The hyperfine ground state of a trapped electron with 98 nuclei

A spin 1/2, S₁, has H = Σ A S₁·I (model values, MHz) with 6 × ³⁹K (I = 3/2, A = 60), 8 × ²³Na (I = 3/2, A = 40), 12 × ¹⁹F (I = 1/2, A = 10), 24 × ³⁵Cl (I = 3/2, A = 6), 24 × ²³Na (I = 3/2, A = 3) and 24 × ¹⁹F (I = 1/2, A = 1). Bound the lowest energy E₀.

Bounds are rounded outwards (lower ones down, upper ones up), term by term in the sums for δ. Errors come from the printed bounds.

E₀ is at least the sum of the minima of H's parts, and for spins a ≤ b a dot product lies between −a(b+1) and ab. Nucleus by nucleus, E₀ ≥ −6×60×(1/2)×(3/2 + 1) − 8×40×(1/2)×(3/2 + 1) − 12×10×(1/2)×(1/2 + 1) − 24×6×(1/2)×(3/2 + 1) − 24×3×(1/2)×(3/2 + 1) − 24×1×(1/2)×(1/2 + 1) = −1228.

Call the groups' total spins S₂ to S₇. A star of bonds has no sign problem, so by Perron–Frobenius the ground state has each at its largest size, K = 6×3/2 = 9 for S₂, 8×3/2 = 12 for S₃, 12×1/2 = 6 for S₄, 24×3/2 = 36 for S₅, 24×3/2 = 36 for S₆ and 24×1/2 = 12 for S₇. Lieb–Mattis gives its total spin, S = |9 + 12 + 6 + 36 + 36 + 12 − 1/2| = 221/2. The collinear state gives E₀ ≤ −(1/2)×(60×9 + 40×12 + 10×6 + 6×36 + 3×36 + 1×12) = −708, and group by group E₀ ≥ −60×(1/2)×(9 + 1) − 40×(1/2)×(12 + 1) − 10×(1/2)×(6 + 1) − 6×(1/2)×(36 + 1) − 3×(1/2)×(36 + 1) − 1×(1/2)×(12 + 1) = −768.

Slice the couplings into nested layers, each with one coupling to a sum of spins S(…):
  20 S₁·S₂ ≥ −20×(1/2)×(9 + 1) = −100
  30 S₁·S(2,3) ≥ −30×(1/2)×(21 + 1) = −330
  4 S₁·S(2,3,4) ≥ −4×(1/2)×(27 + 1) = −56
  3 S₁·S(2,3,4,5) ≥ −3×(1/2)×(63 + 1) = −96
  2 S₁·S(2…6) ≥ −2×(1/2)×(99 + 1) = −100
  S₁·S(2…7) ≥ −1×(1/2)×(111 + 1) = −56
So E₀ ≥ −738.

For spin 1/2 and A > 0 the ground state has every group up and the central spin down, mixed with single flip-flops. Its energy is −ΣAK/2 − δ, where the secular equation reads δ = Σ A²K/(2ΣAK + 2δ − A). Here 2ΣAK = 2832 and A²K = 60²×9 = 32400, 40²×12 = 19200, 10²×6 = 600, 6²×36 = 1296, 3²×36 = 324, 1²×12 = 12. The right side falls with δ, so upper and lower bounds alternate, starting from half the largest A:
  δ ≤ 30 gives δ ≥ 32400/2832 + 19200/2852 + 600/2882 + 1296/2886 + 324/2889 + 12/2891 ≥ 11.44 + 6.73 + 0.2 + 0.44 + 0.11 + 0.004 = 18.924
  δ ≥ 18.924 gives δ ≤ 32400/2809.848 + 19200/2829.848 + 600/2859.848 + 1296/2863.848 + 324/2866.848 + 12/2868.848 ≤ 11.54 + 6.79 + 0.21 + 0.46 + 0.12 + 0.005 = 19.125
  δ ≤ 19.125 gives δ ≥ 32400/2810.25 + 19200/2830.25 + 600/2860.25 + 1296/2864.25 + 324/2867.25 + 12/2869.25 ≥ 11.529 + 6.783 + 0.209 + 0.452 + 0.113 + 0.004 = 19.09
  δ ≥ 19.09 gives δ ≤ 32400/2810.18 + 19200/2830.18 + 600/2860.18 + 1296/2864.18 + 324/2867.18 + 12/2869.18 ≤ 11.53 + 6.785 + 0.21 + 0.453 + 0.114 + 0.005 = 19.097
So E₀ ≥ −(2832/4 + 19.097) = −727.097, and E₀ ≤ −727.09.

From above, couple spins of sizes a and b to c (a ⊗ b → c), step by step. In a coupled state Sᵢ acts as gᵢS(X) (projection theorem), with g = 1 at first. Joining X to Y adds the energy G times the product S(X)·S(Y), where G = Σ A gᵢgⱼ over the bonds between them:
  Align S(2,3) to 21: g = 3/7 for spin 9 and 4/7 for spin 12.
  Align S(4,5,6,7) to 90: g = 1/15 for spin 6, 2/15 for spin 12 and 2/5 for spin 36.
  S₁ with S(2,3), 1/2 ⊗ 21 → 41/2: product (440.75 − 0.75 − 462)/2 = −11, G = 60×(3/7) + 40×(4/7) = 340/7, energy −3740/7; g scales by (0.75 − 11)/440.75 = −1/43 and 44/43.
  S(1,2,3) with S(4,5,6,7), 41/2 ⊗ 90 → 221/2: product (12320.75 − 440.75 − 8190)/2 = 1845, G = 10×(−1/43)×(1/15) + 6×(−1/43)×(2/5) + 3×(−1/43)×(2/5) + 1×(−1/43)×(2/15) = −22/215, energy −8118/43.
So E₀ ≤ −3740/7 − 8118/43 < −723.07, with S = 221/2.

Diagonalizing 7 states certifies −727.0930 ≤ E₀ ≤ −727.0929 MHz. Measured from the upper end, and relative to the 19.0929 that it gains below the collinear state, the errors are 2624% for nuclei, 214% for groups, 57% for layers, 0.021% for δ's lower bound on E₀ and 21% for the coupled state. At total Sᶻ = 221/2, ⟨Sᶻ⟩ ≈ −0.487 for S₁, 8.992 for S₂, 11.995 for S₃, 6.000 for S₄, 36.000 for S₅, 36.000 for S₆ and 12.000 for S₇.